Casimir inequalities for the spin-(½, 3/2, 3/2, ½) Heisenberg orthogonal-dimer chain

Each cell n ∈ ℤ has spins aₙ, bₙ, cₙ and dₙ of lengths ½, 3/2, 3/2 and ½ (ħ = 1), and

H = Σₙ [2 (aₙ·bₙ + aₙ·cₙ + bₙ·dₙ + cₙ·dₙ) + 3 (bₙ·cₙ + dₙ·aₙ₊₁)].

Bound the ground-state energy per cell, e, in exact rationals by adding angular momenta.

Averaged over n, let x = ⟨aₙ·bₙ + aₙ·cₙ + bₙ·dₙ + cₙ·dₙ⟩/4, y = ⟨bₙ·cₙ⟩ and z = ⟨dₙ·aₙ₊₁⟩, so that e = 8x + 3y + 3z. A block here is two groups of spins, with one coupling inside each and one between them. The pairs in a group of total length A add up to [A(A + 1) − Σs(s + 1)]/2, and groups of lengths A ≥ B have a scalar product in [−B(A + 1), AB]. A block's lowest level, averaged over its images under the lattice's symmetries, is a linear inequality on the means, and a linear program combines these.

Single bonds give x ≥ −5/4, y ≥ −15/4 and z ≥ −3/4, so e ≥ −10 − 45/4 − 9/4 = −47/2 = −23.5.

Blocks of three spins:
- (a₁ + b₁ + c₁)² ≥ 3/4 (spin ½ or more) puts its three pairs' sum at or above (3/4 − 3/4 − 2×15/4)/2, so 2x + y ≥ −15/4 (the last optimum had −25/4).
- With b₁ + c₁ of length 0, 1, 2 or 3, 4 a₁·(b₁ + c₁) + b₁·c₁ is at least 0 − 15/4 = −15/4, −4 − 11/4 = −27/4, −6 − 3/4 = −27/4 or −8 + 9/4 = −23/4, so 8x + y ≥ −27/4 (was −55/4).
Then e = (8/3)(2x + y) + (1/3)(8x + y) + 3z ≥ −10 − 9/4 − 9/4 = −29/2 = −14.5. An optimal point is x = −1/2, y = −11/4, z = −3/4. Such blocks of four, five or six gain nothing in x, y and z alone.

Bring in the uncoupled p = ⟨bₙ·aₙ₊₁ + cₙ·aₙ₊₁ + dₙ·bₙ₊₁ + dₙ·cₙ₊₁⟩/4, which must cancel in the end:
- With b₁ + c₁ + a₂ of length ½, 3/2, 5/2 or 7/2, 3 d₁·(b₁ + c₁ + a₂) + b₁·c₁ + b₁·a₂ + c₁·a₂ is at least −9/4 − 15/4 = −6, −15/4 − 9/4 = −6, −21/4 + 1/4 = −5 or −27/4 + 15/4 = −3, so 6x + y + 3z + 2p ≥ −6.
- With b₁ + c₁ of length 0, 1, 2 or 3, −2 a₂·(b₁ + c₁) + b₁·c₁ is at least 0 − 15/4 = −15/4, −1 − 11/4 = −15/4, −2 − 3/4 = −11/4 or −3 + 9/4 = −3/4, so y − 4p ≥ −15/4.
Then e = 2(2x + y) + (2/3)(6x + y + 3z + 2p) + (1/3)(y − 4p) + z ≥ −15/2 − 4 − 5/4 − 3/4 = −27/2 = −13.5. An optimal point is x = 0, y = −15/4, z = −3/4, p = 0.

All two-group blocks of up to six among seven consecutive spins (ordered a₁, b₁, c₁, d₁, a₂, …), with 11 unknowns, stay at −27/2. The uncoupled p was picked with hindsight, by trying subsets of the means in this program's certificate.

From above, take products of blocks in which two groups at full length are coupled to their least total spin. The projection theorem gives the moments, and a bond between blocks has their product. Periods of 1 and 2 cells were searched.
- Single spins, repeated every cell: point a₁, c₁ up and b₁, d₁ down. Then x = (−2×3/4 + 2×3/4)/4 = 0, y = −9/4 and z = −1/4, so e ≤ −15/2 = −7.5.
- Pairs, repeated every cell: couple b₁ with c₁ to a singlet, so that ⟨b₁·c₁⟩ = −15/4; couple d₁ with a₂ to a singlet, so that ⟨d₁·a₂⟩ = −3/4. Then x = 0, y = −15/4 and z = −3/4, so e ≤ −27/2 = −13.5.

The bounds meet: e = −27/2 exactly, and the last trial state is a ground state. Every ground state has z = −3/4, 2x + y = −15/4, y − 4p = −15/4 and 6x + y + 3z + 2p = −6.

With coupling J on the y and z bonds, e = 8x + Jy + Jz. Keep to coupled pairs. Other blocks then matter too:
- a₁·(b₁ + c₁) ≥ −½×(3 + 1), so x ≥ −1.
- With b₁ + c₁ of length 0, 1, 2 or 3, 6 a₁·(b₁ + c₁) + b₁·c₁ is at least 0 − 15/4 = −15/4, −6 − 11/4 = −35/4, −9 − 3/4 = −39/4 or −12 + 9/4 = −39/4, so 12x + y ≥ −39/4.
- d₁·(b₁ + c₁ + a₂) ≥ −½×(7/2 + 1), so 2x + z ≥ −9/4.

J | optimal x, y, z | e ≥
0 to 4/7 | −1, 9/4, −1/4 | −8 + 2J
4/7 to 1 | −3/4, −3/4, −3/4 | −6 − (3/2)J
1 to 4 | −1/2, −11/4, −3/4 | −4 − (7/2)J
4 to 8 | 0, −15/4, −3/4 | −(9/2)J

The trial state that gave −27/2 now has energy −(9/2)J, so it is a ground state for 4 ≤ J ≤ 8.